The spin of six strongly repelling electrons on a seven-site cluster with 13 bonds

The seven sites have one orbital each, and the 13 bonds are 1–2–3–4–5, 6–7, 1–3, 1–4, 1–5, 2–4, 2–5, 2–6, 2–7 and 3–5. The Hamiltonian is H = −t Σ hᵢⱼ + U Σ nᵢ↑nᵢ↓, where hᵢⱼ = Σσ (c†ᵢσ cⱼσ + h.c.) hops along a bond. Here t = 1, so energies are in units of t.

This finite Hubbard model holds six electrons, and E(S) is its lowest energy with total spin S. Which spin does the ground state have at large U, and from which U on can that be proved?

Each U that suffices for the proof is rounded up, as are bounds marked ≤. Ratios come from the printed numbers.

The one-electron levels are −4.1413, −1.4849, 1 (four times) and 1.6262. The fully polarized state fills the lowest six, for an energy of −1.6262 at any U. There is one hole, and the product of the matrix elements −t is negative around the loop through sites 1, 2 and 3, so Nagaoka's sign condition fails. Let T be the hopping, P project on states with no doubly occupied site, and Q = 1 − P. At U = ∞ only PTP is left.

S | multiplets in P | in Q | lowest of T | lowest of PTP
0 | 35 | 455 | −9.2524 | −2.6813
1 | 63 | 525 | −9.2524 | −2.6262
2 | 35 | 105 | −6.7675 | −2.2971
3 | 7 | 0 | −1.6262 | −1.6262

The singlet wins at U = ∞, and since that state feels no repulsion, its energy E* ≈ −2.6813 is an upper bound at every U. For another spin, let γ be the height of PTP above E*, and κ the depth of T below E*, so that Q(H − E*)Q ≥ U − κ. With B = QTP, the Schur complement shows that this spin lies above E* once U > κ + ‖B(PTP − E*)⁻¹B†‖, and more crudely once U > κ + ‖B‖²/γ. For S = 1 the crude value is about 6.5711 + 22.00/0.0551. Keeping all of QHQ gives the exact U at which the spin passes E*. Each value is rounded up and verified (0.2 s in all), and covers every larger U. S = 3 has no states in Q, and stays above E*.

S | κ | γ | ‖B‖² | U that suffices: crude | with the resolvent | with all of QHQ
1 | 6.5711 | 0.0551 | 22.00 | 406 | 387 | 380
2 | 4.0862 | 0.3842 | 16.52 | 47.1 | 42 | 36.8

So the ground state is a singlet for every U ≥ 380. The crude test asks for 1.07 times that, and the resolvent for 1.02 times. The singlet's own energy is lower at finite U, and an upper bound found at one U holds for all smaller U. Using it in place of E* extends the proof a step at a time.

from U | E(0) ≤ | first other spin to reach it | proved down to U
380 | −2.7474 | 1 | 172
172 | −2.8269 | 1 | 104
104 | −2.9209 | 1 | 70.2
70.2 | −3.0341 | 1 | 50.5
50.5 | −3.1680 | 1 | 37.8
37.8 | −3.3250 | 1 | 29
29 | −3.5094 | 1 | 22.7
22.7 | −3.7216 | 1 | 18.1

Together these prove S = 0 for all U ≥ 18.1, where we stop. Uncertified values of E(S) − E*, for the spins that depend on U, are:

U | S = 0 | S = 1 | S = 2
10 | −2.102 | −1.803 | −0.951
20 | −1.168 | −0.940 | −0.321
50 | −0.491 | −0.356 | 0.106
100 | −0.249 | −0.153 | 0.254
200 | −0.125 | −0.049 | 0.329
500 | −0.050 | 0.013 | 0.364
1000 | −0.025 | 0.034 | 0.374

Other electron numbers N < 7 go the same way.

N | E* | other S | κ | γ | ‖B‖² | U with the resolvent | with all of QHQ
2 | −6.5208 (S = 0) | 1 | −0.8946 | 0.8946 | 0.00 | 0 | 0
3 | −7.4183 (S = 1/2) | 3/2 | −2.7921 | 2.7921 | 0.00 | 0 | 0
4 | −6.7466 (S = 0) | 1 | 2.0209 | 0.3743 | 18.53 | 48.2 | 40.3
4 | the same | 2 | −3.1204 | 3.1204 | 0.00 | 0 | 0
5 | −4.7060 (S = 1/2) | 3/2 | 3.0615 | 0.3651 | 18.12 | 50.2 | 43.9
5 | the same | 5/2 | −2.0798 | 2.0798 | 0.00 | 0 | 0